Lower bounds from smaller clusters, for an exciton on a neutral donor with hole mass 1 and electron mass 2 in a plane

Four point charges move in a continuous plane, with H = Σ pᵢ²/2mᵢ + Σᵢ<ⱼ qᵢqⱼ/rᵢⱼ and ħ = 1. Particles 1 to 4 have charges +1, −1, −1, +1 and masses ∞, 2, 2, 1. E is the bottom of the spectrum, with identical particles symmetric in space. Labels such as 12 name groups of particles. Bound E by splitting H.

Bounds are rounded outwards (lower ones down, upper ones up). Gaps, and percentages of them, come from the printed numbers.

If H is split into pieces, E is at least the sum of their ground energies. An attraction −g/r with kinetic energy νk²/2, where the momentum k is conjugate to the separation, has the ground energy −2g²/ν. An isolated pair has ν = 1/mᵢ + 1/mⱼ:
attracting pairs | g | ν | energy alone
12, 13 | 1 | 0.5 | −4
24, 34 | 1 | 1.5 | −4/3

Drop the repulsions (14, 23) and divide each particle's kinetic energy equally among its attractions. Rounded down, the pairs get ν₁₂ = ν₁₃ = 0.25; ν₂₄ = ν₃₄ = 0.75, so E ≥ −2[2 × 1/0.25 + 2 × 1/0.75] ≥ −21.334. Better, particle 2 gives all to 12; 3 gives all to 13; 4 gives 0.5 to 24 and 0.5 to 34. Then ν₁₂ = ν₁₃ = ν₂₄ = ν₃₄ = 0.5, and E ≥ −2[4 × 1/0.5] = −16.000.

Any combination Σcₙpₙ with cⱼ − cᵢ = 1 (and c₁ = 0) is conjugate to the separation of i and j. A semidefinite program picks
k₁₂ = p₂ + 0.027p₃ + 0.232p₄, ν₁₂ = 0.45
k₁₃ = 0.027p₂ + p₃ + 0.232p₄, ν₁₃ = 0.45
k₂₄ = −0.236p₂ + 0.063p₃ + 0.764p₄, ν₂₄ = 0.814
k₃₄ = 0.063p₂ − 0.236p₃ + 0.764p₄, ν₃₄ = 0.814
To three decimals, Σνk² is 0.499p₂² + 0.499p₃² + 0.999p₄² − 0.001p₂·p₄ − 0.001p₃·p₄, and twice the kinetic energy is 0.5p₂² + 0.5p₃² + p₄². Unrounded, the latter minus the former is positive semidefinite. So E ≥ −2[2 × 1/0.45 + 2 × 1/0.814] ≥ −13.803.

A triple can also keep part of a repulsion. Each takes a positive part of the kinetic form, which fixes its three ν (rounded here, with their shares of the isolated values; the rest of each is spent in triples that lack that pair). Its energy is at least inf (hφ)/φ for its Hamiltonian h and any φ > 0 (Barta). Here log φ is a polynomial of 255 terms in compactified distances, and Bernstein expansions verify the infimum. With optimized shares:
123: potential −0.7/r₁₂ − 0.7/r₁₃ + 0.86/r₂₃, with ν₁₂ = 0.3123 (62%), ν₁₃ = 0.3123 (62%), ν₂₃ = 0.5249 (52%). Its pair 12 alone would have −3.138, and the triple is above −3.1827.
124 (and likewise 134): potential −0.3/r₁₂ − 0.75/r₂₄ + 0.5/r₁₄, with ν₁₂ = 0.1798 (36%), ν₂₄ = 0.7666 (51%), ν₁₄ = 0.2669 (27%). Its pair 24 alone would have −1.468, and the triple is above −1.4949.
234: potential −0.25/r₂₄ − 0.25/r₃₄ + 0.14/r₂₃, with ν₂₄ = 0.3885 (26%), ν₃₄ = 0.3885 (26%), ν₂₃ = 0.0121 (1.2%). Its pair 24 alone would have −0.3218, and the triple is above −0.5746.
So E ≥ −3.1827 − 2 × 1.4949 − 0.5746 ≥ −6.748.

From above, 200 correlated Gaussians give E ≤ −5.916, in ball arithmetic. Relative to that energy:
pieces | E ≥ | gap | seconds
pairs, equal shares | −21.334 | 261% | –
pairs, tuned shares | −16.000 | 170% | –
pairs, mixed momenta | −13.803 | 133% | 0.02
triples | −6.748 | 14% | 85
Thus −6.748 ≤ E ≤ −5.916, from the row for triples. Triples close 89% of the gap that pairs leave.

The rest is uncertified. The triples' own trial energies add up to −6.645, so up to about 12% of their gap comes from bounding them, and the rest from the splitting. With the repulsions dropped, the best triples would give about −13.3. In the Gaussian state the repulsion is 1.97 (14) and 2.57 (23), or 58% of the pairs' gap of 7.887. Each triple's mean in that state exceeds its bound. The last column is the loss, relative to |E|, of the best splitting without that triple and its copies.
triple | mean | excess, over all copies | loss without it
123 | −2.9730 | 0.2097 | 33%
124 (×2) | −1.2684 | 0.4530 | 43%
234 | −0.4071 | 0.1675 | 5.0%

The relaxations' optimal ⟨1/r⟩, beside the Gaussian state's:
pairs | coupling | pairs' optimum | triples' optimum | Gaussians
12, 13 | −1 | 8.89 | 5.6 | 5.82
14 | +1 | dropped | 1.7 | 1.97
23 | +1 | dropped | 1.8 | 2.57
24, 34 | −1 | 4.91 | 2.8 | 2.37